A strict-correlation bound on the ground state of three electrons hopping on 6 sites of a honeycomb lattice

A finite lattice model has three spin-polarized electrons, at most one per site. Along two unit vectors at 60°, the sites are A (2,0), B (1,1), C (1,2), D (2,2), E (0,3), F (2,3):

   A
  B
   C D
  E   F

The Coulomb pair energy 60/r is rounded to w = 60, 35, 30, 23, 20 at squared distances r² = 1, 3, 4, 7, 9. A trap 18r² around C gives the rounded site energies v = A 54, B 18, C 0, D 18, E 18, F 54. With n_i counting the particles on site i, the Hamiltonian is Ĥ = T + Σ v_i n_i + W, where W is the total repulsion and T hops with amplitude −t = −20 along the bonds AB, BC, CD, CE, DF. E₀ is its lowest eigenvalue.

Bounds are rounded outwards (lower ones down, upper ones up). Gaps come from the printed numbers.

The pair energies are
   B  C  D  E  F
A 60 35 30 23 20
B    60 35 35 23
C       60 60 35
D          35 60
E             30

Upper bounds. Without hopping, the best configuration (list of occupied sites) is BDE, with repulsion 35 + 35 + 35 = 105 and site energy 54, so E₀ ≤ 159. A trial vector from diagonalizing 20 states gives E₀ ≤ 113.42, with ⟨n⟩ = A 0.28, B 0.67, C 0.31, D 0.66, E 0.80, F 0.28. Gaps are relative to the 45.58 that hopping gains.

Lower bounds. For any potential u, Ĥ = (T + Σ (v_i + u_i) n_i) + (W − Σ u_i n_i). The first part describes free fermions, and is at least the sum of its lowest filled levels, which are rounded down here. The second is classical, and is at least its minimum over the 20 configurations.
1. Take u = 0. The filled levels sum to −28.09 + 9.09 + 14.35 = −4.65. The classical minimum is 73, at AEF. So E₀ ≥ 68.35 (gap 98.9%).
2. Take u = −v, which leaves bare hopping. The filled levels sum to −38.64 − 20.00 − 10.36 = −69.00. The classical minimum is 105 + 54 = 159, at BDE. So E₀ ≥ 90.00 (gap 51%).
3. Take the mean field of the trial occupations, Σ_{j≠i} w_ij ⟨n_j⟩, rounded and shifted: u = (15, 13, 67, 15, 0, 15). The filled levels sum to 3.52 + 20.13 + 23.37 = 47.02. The classical minimum is 90 − 97 = −7, at ACF. So E₀ ≥ 40.02 (gap 161%).
4. Maximize over u, which is Kohn–Sham theory with the strictly correlated functional, and round: u = (0, 24, 68, 31, 35, 7). The filled levels sum to 15.70 + 30.90 + 45.04 = 91.64. The classical minimum is 118 − 103 = 15, at ACE (tied with ACF, BDE and CEF). So E₀ ≥ 106.64 (gap 15%).

Before u is rounded, mixtures of the free ground states and of the classical minima share one density, A 0.36, B 0.64, C 0.36, D 0.64, E 0.68, F 0.33 (uncertified; rounding makes them total 3.01). The determinant of the filled levels is itself a trial state, with energy at most 115.6. The gap of 6.78 has two sources: the trial vector lies 1.14 above step 4's sum of levels and 5.64 above its classical minimum. Eight of the vector's likeliest configurations are
configuration | repulsion W | Σu | W − Σu above its minimum | probability
BDE | 35 + 35 + 35 = 105 | 90 | 0 | 0.370
BEF | 35 + 23 + 30 = 88 | 66 | 7 | 0.134
ADE | 30 + 23 + 35 = 88 | 66 | 7 | 0.133
BCD | 60 + 35 + 60 = 155 | 123 | 17 | 0.071
BCF | 60 + 23 + 35 = 118 | 99 | 4 | 0.050
AEF | 23 + 20 + 30 = 73 | 42 | 16 | 0.044
ACD | 35 + 30 + 60 = 125 | 99 | 11 | 0.041
BCE | 60 + 35 + 60 = 155 | 127 | 13 | 0.039

Changing the hopping, with u optimized anew and each gap relative to that hopping's gain:
t | E₀ ≥, with u = 0 | E₀ ≥, best u | E₀ ≤ | gap
1 | 108.7 | 158.679 | 158.802 | 62%
3 | 107.2 | 156.31 | 157.26 | 55%
10 | 94.6 | 138.65 | 143.10 | 28%
20 | 68.3 | 106.64 | 113.42 | 15%
30 | 38.2 | 73.08 | 80.90 | 10%
100 | −195.1 | −167.04 | −157.36 | 3.1%